Charge transfer with six strictly correlated electrons on 9 sites of a simple cubic lattice

A finite lattice model has six electrons, at most two per site. The sites are A (0,0,0), B (1,0,0), C (0,1,0), D (6,0,0), E (7,0,0), F (5,0,1), G (6,0,1), H (5,1,1), J (6,1,1). The Coulomb pair energy 100/r is rounded to w = 100, 71, 58, 45, 41, 24, 24, 20, 20, 19, 17, 16, 16, 14, 14 at squared distances r² = 1, 2, 3, 5, 6, 17, 18, 25, 26, 27, 36, 37, 38, 49, 50. A pair on one site has w = 200. For 0 ≤ x ≤ 1 the mean occupations are ρ = A 0.9, B 0.1 + x, C 0.4, D 0.6, E 1.2 − x, F x, G 1.2 − x, H 0.8, J 0.8. A plan is a mixture of configurations (lists of occupied sites) with these means, and V(x) is the least mean repulsion of any plan.

The pair energies are
    A   B   C   D   E   F   G   H   J
A 200 100 100  17  14  20  16  19  16
B     200  71  20  17  24  20  24  19
C         200  16  14  19  16  20  16
D             200 100  71 100  58  71
E                 200  45  71  41  58
F                     200 100 100  71
G                         200  71 100
H                             200 100
J                                 200

Lower bounds. For a potential u on the sites, let c be the least of repulsion minus summed u over the 1554 configurations. Averaging over a plan gives V(x) ≥ c + Σ u_i ρ_i(x), a line of slope u_B + u_F − u_E − u_G. Each u below is optimal at the stated x, and a configuration that attains c is in brackets.
1. At x = 0, u = (30, 14, 0, 180, 218, 131, 263, 127, 179) has c = 739 − 884 = −145 (ABDEGJ) and Σuρ = 958.4 − 336x, so V ≥ 813.4 − 336x.
2. At x = 1, u = (68, 149, 38, 62, 0, 114, 116, 117, 102) has c = 651 − 533 = 118 (ABCDFJ) and Σuρ = 442.9 + 147x, so V ≥ 560.9 + 147x.
3. Lines 1 and 2 cross at x ≈ 0.52, where u = (31, 15, 0, 152, 87, 145, 167, 153, 150) has c = 663 − 580 = 83 (ABDEFJ) and Σuρ = 667.8 − 94x, so V ≥ 750.8 − 94x.
4. Lines 1 and 3 cross at x ≈ 0.26, where u = (30, 15, 0, 181, 116, 159, 210, 154, 179) has c = 688 − 706 = −18 (ABDEGH) and Σuρ = 794.7 − 152x, so V ≥ 776.7 − 152x.
5. Lines 2 and 3 cross at x ≈ 0.79, where u = (30, 16, 0, 76, 11, 79, 100, 79, 83) has c = 651 − 284 = 367 (ABCDFJ) and Σuρ = 337 − 16x, so V ≥ 704 − 16x.
6. Lines 1 and 4 cross at x ≈ 0.20, where u = (29, 14, 0, 180, 218, 132, 263, 128, 179) has c = 686 − 831 = −145 (ABEGHJ) and Σuρ = 958.3 − 335x, so V ≥ 813.3 − 335x.
7. Lines 3 and 4 cross at x ≈ 0.45, where u = (30, 15, 0, 166, 101, 159, 195, 154, 164) has c = 688 − 661 = 27 (ABDEGH) and Σuρ = 737.7 − 122x, so V ≥ 764.7 − 122x.
8. Lines 3 and 5 cross at x = 0.6, where u = (31, 16, 0, 77, 12, 79, 100, 79, 83) has c = 651 − 286 = 365 (ABCDFJ) and Σuρ = 339.7 − 17x, so V ≥ 704.7 − 17x.
9. Lines 2 and 5 cross at x ≈ 0.88, where u = (52, 38, 22, 62, 0, 98, 116, 101, 102) has c = 651 − 374 = 277 (ABCDFJ) and Σuρ = 398.2 + 20x, so V ≥ 675.2 + 20x.
10. Lines 3 and 7 cross at x ≈ 0.50, where u = (31, 15, 0, 165, 100, 158, 193, 153, 163) has c = 663 − 632 = 31 (ABDEFJ) and Σuρ = 732.8 − 120x, so V ≥ 763.8 − 120x.
11. Lines 3 and 8 cross at x ≈ 0.60, where u = (31, 16, 0, 152, 87, 146, 167, 154, 150) has c = 663 − 582 = 81 (ABDEFJ) and Σuρ = 668.7 − 92x, so V ≥ 749.7 − 92x.

Upper bounds. At both ends, and wherever the highest line changes, a plan attains it:
x = 0: 0.4 ADEGHJ + 0.2 ACEGGH + 0.2 AEEGHJ + 0.1 ACDEGJ + 0.1 BCDEGJ costs 0.4·852 + 0.2·756 + 0.2·890 + 0.1·725 + 0.1·709 = 813.4.
Lines 1 and 6, x = 0.1: 0.4 ADEGHJ + 0.1 ABEGHJ + 0.1 ACDEGH + 0.1 ACEFGJ + 0.1 ACEGGH + 0.1 AEEGHJ + 0.1 BCDEGJ costs 0.4·852 + 0.1·686 + 0.1·673 + 0.1·676 + 0.1·756 + 0.1·890 + 0.1·709 = 779.8.
Lines 6 and 4, x = 36.6/183 = 0.2: 0.4 ADEGHJ + 0.2 ABEGHJ + 0.2 ACDEGH + 0.1 ACEFGJ + 0.1 BCEFGJ costs 0.4·852 + 0.2·686 + 0.2·673 + 0.1·676 + 0.1·661 = 746.3.
Lines 4 and 7, x = 12/30 = 0.4: 0.2 ABDEGH + 0.2 ABEGHJ + 0.2 ACDGHJ + 0.2 ADEFHJ + 0.1 ACEFGJ + 0.1 BCEFGJ costs 0.2·688 + 0.2·686 + 0.2·736 + 0.2·801 + 0.1·676 + 0.1·661 = 715.9.
Lines 7 and 10, x = 0.9/2 = 0.45: 0.2 ABEGHJ + 0.15 ABDGHJ + 0.15 ADEFHJ + 0.1 ABDEGH + 0.1 ACDGHJ + 0.1 ACEFGH + 0.1 ACEFGJ + 0.1 BCDEFJ costs 0.2·686 + 0.15·751 + 0.15·801 + 0.1·688 + 0.1·736 + 0.1·666 + 0.1·676 + 0.1·632 = 709.8.
Lines 10 and 3, x = 13/26 = 0.5: 0.3 ABDGHJ + 0.2 ABEGHJ + 0.2 ACEFGH + 0.1 ACDEFJ + 0.1 ADEFHJ + 0.1 BCDEFJ costs 0.3·751 + 0.2·686 + 0.2·666 + 0.1·648 + 0.1·801 + 0.1·632 = 703.8.
Lines 3 and 11, x = 1.1/2 = 0.55: 0.25 ABDGHJ + 0.2 ABEGHJ + 0.2 ACEFGH + 0.1 ABDEFJ + 0.1 ACDFHJ + 0.1 BCDEFJ + 0.05 ADEFHJ costs 0.25·751 + 0.2·686 + 0.2·666 + 0.1·663 + 0.1·714 + 0.1·632 + 0.05·801 = 699.1.
Lines 11 and 8, x = 45/75 = 0.6: 0.2 ABDGHJ + 0.2 ABEGHJ + 0.2 ACEFGH + 0.1 ABDEFJ + 0.1 ABDFHJ + 0.1 ACDFHJ + 0.1 BCDEFJ costs 0.2·751 + 0.2·686 + 0.2·666 + 0.1·663 + 0.1·730 + 0.1·714 + 0.1·632 = 694.5.
Lines 8 and 5, x = 0.7: 0.3 ABDFHJ + 0.2 ABEGHJ + 0.2 ACEFGH + 0.1 ABCDFJ + 0.1 ABDGHJ + 0.1 BCDEFJ costs 0.3·730 + 0.2·686 + 0.2·666 + 0.1·651 + 0.1·751 + 0.1·632 = 692.8.
Lines 5 and 9, x = 28.8/36 = 0.8: 0.3 ABDFHJ + 0.2 ABCDFJ + 0.2 ABEGHJ + 0.1 ABEFGH + 0.1 ACEFGH + 0.1 BCDFHJ costs 0.3·730 + 0.2·651 + 0.2·686 + 0.1·682 + 0.1·666 + 0.1·700 = 691.2.
Lines 9 and 2, x = 114.3/127 = 0.9: 0.3 ABDFHJ + 0.2 ABCDFJ + 0.2 ABEFGH + 0.1 ABCGHJ + 0.1 ABEFHJ + 0.1 BCDFHJ costs 0.3·730 + 0.2·651 + 0.2·682 + 0.1·708 + 0.1·668 + 0.1·700 = 693.2.
x = 1: 0.4 ABDFHJ + 0.2 ABCFGH + 0.2 ABEFHJ + 0.1 ABCDFJ + 0.1 BBCDFJ costs 0.4·730 + 0.2·720 + 0.2·668 + 0.1·651 + 0.1·732 = 707.9.
Mixing neighbouring plans attains it in between, so V is exact throughout. Its greatest sag below its end-to-end chord is 56.85, and relative to that the largest gap was 112% with 2 lines, 26% with 3 or 4, 4.9% with 5 to 8 and 0.17% with 9 or 10.

At a kink two potentials are optimal, so their difference stops a combination of counts n from fluctuating:
x | slope | in every optimal plan
0.1 | −336 → −335 | n(FH) − n(A) = 0
0.2 | −335 → −152 | 26n(F) + 25n(H) − n(CJ) − 54n(G) − 103n(E) = −133, and also n(E) = 1
0.4 | −152 → −122 | n(DEGJ) = 3
0.45 | −122 → −120 | 2n(A) + n(BC) − n(G) = 2
0.5 | −120 → −94 | n(ABCH) − n(G) = 2
0.55 | −94 → −92 | n(BFH) = 2
0.6 | −92 → −17 | 75n(ABC) + 8n(FGJ) = 166
0.7 | −17 → −16 | n(ADE) = 2
0.8 | −16 → 20 | 12n(D) + 11n(E) + 2n(G) + n(FJ) = 14, and also n(DE) = 1
0.9 | 20 → 147 | 111n(B) + 16n(ACFH) = 159
For any bias b between −335 and −152, V(x) − bx is least at x = 0.2.